Order of two Bloch levels at X in an orthorhombic lattice with space group Pnc2

A particle in the infinite continuum has H = −∇² + V, with

V = 2 C₁ + 1.5 C₂ − 3 C₃ − 3 C₄
C₁ = sin x sin y
C₂ = cos y cos z
C₃ = cos x cos y cos z
C₄ = cos x cos y sin z

The coordinates are the phases bᵢ·r of the cell's reciprocal basis, so ∇² = ∂x² + 1.5∂y² + 2∂z², with energies in units of ħ²b₁²/2m. Reciprocal vectors G = (h, j, l) have integer entries, and |G|² = h² + 1.5j² + 2l².

At Bloch vector k = (1/2, 0, 0), sector A is even under (x, y, z) → (−x, y + π, z + π) and (x, −y + π, z + π). Sector B is odd under (−x, y + π, z + π) and (−x, −y, z). Bound their lowest levels, E_A and E_B, and Δ = E_B − E_A.

Bounds are rounded outwards (lower ones down, upper ones up), and each term in a sum's upper bound is rounded up. Percentages and bounds on Δ come from the printed numbers.

Term by term V ≥ −(2×1 + 1.5×1 + 3×1 + 3×1) = −9.5, and subdividing the cell proves V ≥ v = −5.41.

Sector A has symmetrized waves of kinetic energy 0.25, 1.75, 2.25, …, of which seven are needed.

function | kinetic energy t | mean square
f₁ = cos(x/2) | 0.25 | 1/2
f₂ = sin(x/2) sin y | 1.75 | 1/4
f₃ = sin(3x/2) sin y | 3.75 | 1/4
f₄ = cos(x/2) cos y cos z | 3.75 | 1/8
f₅ = cos(x/2) cos y sin z | 3.75 | 1/8
f₆ = cos(3x/2) cos y cos z | 5.75 | 1/8
f₇ = cos(3x/2) cos y sin z | 5.75 | 1/8

C₁f₁ = (1/2) f₂ + (1/2) f₃
C₂f₁ = f₄
C₃f₁ = (1/2) f₄ + (1/2) f₆
C₄f₁ = (1/2) f₅ + (1/2) f₇
Vf₁ = f₂ + f₃ − 1.5 f₅ − 1.5 f₆ − 1.5 f₇

So f₁ has energy θ = 0.25, and squared couplings (after normalization) w₂ = 1²/2 = 0.5, w₃ = 1²/2 = 0.5, w₅ = 1.5²/4 = 0.5625, w₆ = 1.5²/4 = 0.5625 and w₇ = 1.5²/4 = 0.5625. W = V − v is nonnegative with mean 5.41 in f₁, so Cauchy–Schwarz gives W ≥ |Wf₁⟩⟨Wf₁|/⟨f₁, Wf₁⟩ (Aronszajn). This rank-one term lifts the lowest level of −∇² + v from −5.16 to at least E, for any E between that and the next level, −3.66, at which Σ w/(t + v − E) ≤ 5.41²/(E + 5.16) − 5.41. At E = −3.7 the left side is 0.5/0.04 + 1.0625/2.04 + 1.125/4.04 ≤ 12.500 + 0.521 + 0.279 = 13.300 and the right is at least 14.636, so E_A ≥ −3.7. V averages 0 in f₂, so f₁ + u f₂ has energy (0.25 + u + 0.875 u²)/(1 + 0.5 u²), and u = −0.56 gives E_A ≤ −0.03.

Sector B starts at t = 0.25, 1.75, 2.25, …, of which seven are needed.

function | t | mean square
g₁ = sin(x/2) | 0.25 | 1/2
g₂ = cos(x/2) sin y | 1.75 | 1/4
g₃ = cos(3x/2) sin y | 3.75 | 1/4
g₄ = sin(x/2) cos y sin z | 3.75 | 1/8
g₅ = sin(x/2) cos y cos z | 3.75 | 1/8
g₆ = sin(3x/2) cos y sin z | 5.75 | 1/8
g₇ = sin(3x/2) cos y cos z | 5.75 | 1/8

C₁g₁ = (1/2) g₂ − (1/2) g₃
C₂g₁ = g₅
C₃g₁ = −(1/2) g₅ + (1/2) g₇
C₄g₁ = −(1/2) g₄ + (1/2) g₆
Vg₁ = g₂ − g₃ + 1.5 g₄ + 3 g₅ − 1.5 g₆ − 1.5 g₇

Here θ = 0.25, and w₂ = 1²/2 = 0.5, w₃ = 1²/2 = 0.5, w₄ = 1.5²/4 = 0.5625, w₅ = 3²/4 = 2.25, w₆ = 1.5²/4 = 0.5625 and w₇ = 1.5²/4 = 0.5625. Now W has mean 5.41, and E = −3.7 lies between −5.16 and −3.66. The sum is 0.5/0.04 + 3.3125/2.04 + 1.125/4.04 ≤ 12.500 + 1.624 + 0.279 = 14.403, against 5.41²/1.46 − 5.41 ≥ 14.636, so E_B ≥ −3.7. V averages 0 in g₅, so g₁ + u g₅ has energy (0.25 + 1.5 u + 0.9375 u²)/(1 + 0.25 u²), and u = −0.74 gives E_B ≤ −0.30.

So far −3.67 ≤ Δ ≤ 3.4, which leaves the order open. Now let P project on a sector's n functions of least kinetic energy, listed above or not. Ritz's upper bound ignores the rest. Schur's lower bound keeps the couplings to them, but lowers V to −5.41 among them. Aronszajn's lowers W = V + 5.41 ≥ 0 to WP(PWP)⁻¹PW, and also bounds the second level, which Temple's inequality needs.

sector | n | Ritz (upper) | Schur | Aronszajn | Temple | (upper − best lower)/splitting | time
A | 1 | 0.25 | −3.82 | −3.70 | no bound | 773% | 5 ms
A | 3 | −0.06 | −2.27 | −2.01 | no bound | 382% | 5 ms
A | 8 | −0.431 | −0.542 | −0.523 | −0.924 | 18% | 6 ms
A | 20 | −0.453 | −0.489 | −0.486 | −0.634 | 6.5% | 6 ms
A | 45 | −0.4720 | −0.4731 | −0.4731 | −0.4847 | 0.22% | 10 ms
A | 101 | −0.472788 | −0.472799 | −0.472799 | −0.473023 | 0.0022% | 26 ms
A | 230 | −0.47279712 | −0.47279714 | −0.47279714 | −0.47279767 | 3.9×10⁻⁶% | 0.1 s
B | 1 | 0.25 | −3.88 | −3.70 | no bound | 773% | 4 ms
B | 3 | −0.06 | −3.04 | −2.42 | no bound | 462% | 5 ms
B | 8 | −0.85 | −1.21 | −1.09 | −1.90 | 47% | 5 ms
B | 20 | −0.932 | −1.020 | −1.010 | −1.310 | 15% | 6 ms
B | 45 | −0.9806 | −0.9845 | −0.9842 | −1.0144 | 0.70% | 9 ms
B | 101 | −0.983479 | −0.983559 | −0.983557 | −0.984782 | 0.015% | 28 ms
B | 230 | −0.98354808 | −0.98354817 | −0.98354817 | −0.98355065 | 1.8×10⁻⁵% | 0.1 s

Hence −0.51075105 ≤ Δ ≤ −0.51075094, and B is lower. Among all the levels at this k (uncertified), E_A is band 2 and E_B is band 1.

First-order perturbation theory gives Δ = 0, missing the splitting. Second order gives 0.25 − 0.5/1.5 − 1.0625/3.5 − 1.125/5.5 ≈ −0.591 for A, which is provably too low, by about 23% of |Δ|. For B it gives 0.25 − 0.5/1.5 − 3.3125/3.5 − 1.125/5.5 ≈ −1.234, which is provably too low, by about 49% of |Δ|.

Against E_B ≈ −0.984, at n = 8 the Ritz value, −0.857, is 0.127 too high and the Schur bound, −1.208, is 0.224 too low. The omitted part of the state has mean kinetic energy 8.8 and mean potential −0.7 (uncertified), where the bound assumes −5.41. Giving every omitted function the least of their kinetic energies, 6.25, makes the Schur bound −1.609, which multiplies its error by 2.8. Using the floor −9.5 instead makes the Schur bound −3.754, which multiplies its error by 12.